The monomer–dimer gas on a three-dimensional net with coordination 4

The infinite net has sites A to E in each cell (r₁,r₂,r₃). The bonds are A–B, A–B(0,−1,0), A–C, A–C(0,−1,−1), B–D(1,0,0), B–D(1,0,−1), C–E, C–E(0,0,−1), D–E, D–E(0,−1,0) and their translates, where a bare letter means cell 0. Dimers cover bonds, no two sharing a site, with activity z = 2. Bound the pressure p = lim (ln Z)/N per site.

Bounds are rounded outwards (lower ones down, upper ones up). Gaps and percentages come from the printed numbers.

By Heilmann–Lieb the matching polynomial's roots are real, with squares x ≤ 4(4 − 1) = 12. So p is the mean of g(x) = ½ ln(1 + 2x), whose derivatives alternate in sign. By Godsil, ⟨xᵏ⟩ counts closed walks of length 2k on the tree of self-avoiding paths.

From A or C, the paths of 1, 2, … steps number 4, 12, 36, 108, 324, and the closed walks of 2, 4, … steps 4, 4² + 4×3 = 28, 4³ + 2×4×12 + 4×3² + 36 = 232, then 2092 and 19864.
From B or E, the paths of 1, 2, … steps number 4, 12, 36, 108, 324, and the closed walks of 2, 4, … steps 4, 4² + 4×3 = 28, 4³ + 2×4×12 + 4×3² + 36 = 232, then 2092 and 19864.
From D, the paths of 1, 2, … steps number 4, 12, 36, 108, 324, and the closed walks of 2, 4, … steps 4, 4² + 4×3 = 28, 4³ + 2×4×12 + 4×3² + 36 = 232, then 2092 and 19864.
With seven rings of 6 bonds per cell, the mean first departs from that on the tree of all non-reversing paths at k = 6: 195352 − 12×7/5 = 976676/5.

For k = 0, 1, …, the moments mₖ = ⟨xᵏ⟩ begin 1, 4, 28, 232, 2092, 19864, 976676/5, 9850952/5. The means of (12 − x)xᵏ begin 8, 20, 104, 692, 5240, 215164/5.

A Gauss, Radau or Lobatto rule replaces the spectrum by a few weighted nodes with the same moments up to order K, fixing none, one or both ends of x's range as nodes. The others are the roots of a polynomial that is orthogonal under the weight which vanishes at those ends. The rule integrates a Hermite interpolant of g, whose remainder has one sign, so rules with a node at 0 give lower bounds and the others upper bounds.
K = 1: Lobatto gives (2/3) g(0) + (1/3) g(12), so p ≥ 0.536.
   Gauss gives g(4), so p ≤ 1.099.
K = 2: Radau gives (3/7) g(0) + (4/7) g(7), so p ≥ 0.773.
   Radau gives (16/19) g(5/2) + (3/19) g(12) ≈ 0.7544 + 0.2541, so p ≤ 1.009.
K = 3: Lobatto gives (9/26) g(0) + (125/221) g(26/5) + (3/34) g(12) ≈ 0 + 0.688 + 0.142, so p ≥ 0.830.
   Gauss, from the roots of x² − 10x + 12, gives 0.6387 g(5 − √13) + 0.3613 g(5 + √13) ≈ 0.4254 + 0.5243, so p ≤ 0.950.
K = 4: Radau, from the roots of x² − 13x + 33, gives (3/11) g(0) + 0.4832 g((13 − √37)/2) + 0.24407 g((13 + √37)/2) ≈ 0 + 0.49988 + 0.36609, so p ≥ 0.865.
   Radau, from the roots of x² − 8x + 7, gives (6/11) g(1) + (2/5) g(7) + (3/55) g(12) ≈ 0.300 + 0.542 + 0.088, so p ≤ 0.930.
K = 5: Lobatto, from the roots of 7x² − 76x + 153, gives (4/17) g(0) + 0.43474 g((38 − √373)/7) + 0.29382 g((38 + √373)/7) + (3/83) g(12) ≈ 0 + 0.4014 + 0.4194 + 0.0582, so p ≥ 0.879.
   Gauss, from the roots of x³ − 16x² + 63x − 36, gives 0.4531 g(0.6857) + 0.3741 g(5.181) + 0.1728 g(10.13) ≈ 0.196 + 0.455 + 0.264, so p ≤ 0.915.
K = 6: Radau, from the roots of 135x³ − 2558x² + 13679x − 17994, gives (597/2999) g(0) + 0.3767 g(1.959) + 0.2963 g(6.467) + 0.1279 g(10.52) ≈ 0 + 0.300 + 0.390 + 0.198, so p ≥ 0.888.
   Radau, from the roots of 90x³ − 1241x² + 4078x − 1847, gives 0.4020 g(0.5374) + 0.3519 g(4.236) + 0.2211 g(9.015) + 0.02497 g(12) ≈ 0.147 + 0.396 + 0.326 + 0.040, so p ≤ 0.909.

Gaps are relative to the last row's midpoint, p ≈ 0.898, and some odd K are skipped.
K | p ≥ | p ≤ | gap/p
6 | 0.888 | 0.909 | 2.3%
7 | 0.891 | 0.904 | 1.4%
8 | 0.8947 | 0.9017 | 0.78%
10 | 0.8969 | 0.8995 | 0.29%
12 | 0.89768 | 0.89864 | 0.11%
14 | 0.89796 | 0.89834 | 0.042%
16 | 0.89807 | 0.89822 | 0.017%
These rules and 16 exact moments took 7 s. The Mayer series begins 4 − 28 + 928/3 − 4184 ≈ −3899, with growing terms. Over a range of z, K = 8 gives:
z | p ≥ | p ≤
1/2 | 0.46017 | 0.46036
1 | 0.6607 | 0.6623
2 | 0.8947 | 0.9017
4 | 1.152 | 1.174
8 | 1.426 | 1.474
20 | 1.801 | 1.898

The covered share of the sites is ρ = ⟨zx/(1 + zx)⟩. Its derivatives in x alternate too, and the rules without the top node are Padé approximants. These are the first few.
ρ ≤ 4z/(1 + 4z) ≤ 0.8889
ρ ≥ 4z/(1 + 7z) ≥ 0.5333
ρ ≤ (4z + 12z²)/(1 + 10z + 12z²) ≤ 0.8116
ρ ≥ (4z + 24z²)/(1 + 13z + 33z²) ≥ 0.6540
ρ ≤ (4z + 36z² + 36z³)/(1 + 16z + 63z² + 36z³) ≤ 0.7679
K = 16 gives 0.72731 ≤ ρ ≤ 0.72831. The Bethe approximation, which ignores rings, gives p ≈ 0.89794, and that lies 0.014% of p below the lower bound. As z → ∞, the upper rule for ½⟨ln x⟩ puts the entropy of close-packed dimers at most 0.3231 per site, where the Brègman–Kahn–Lovász bound ln(4!)/8 is 0.3973.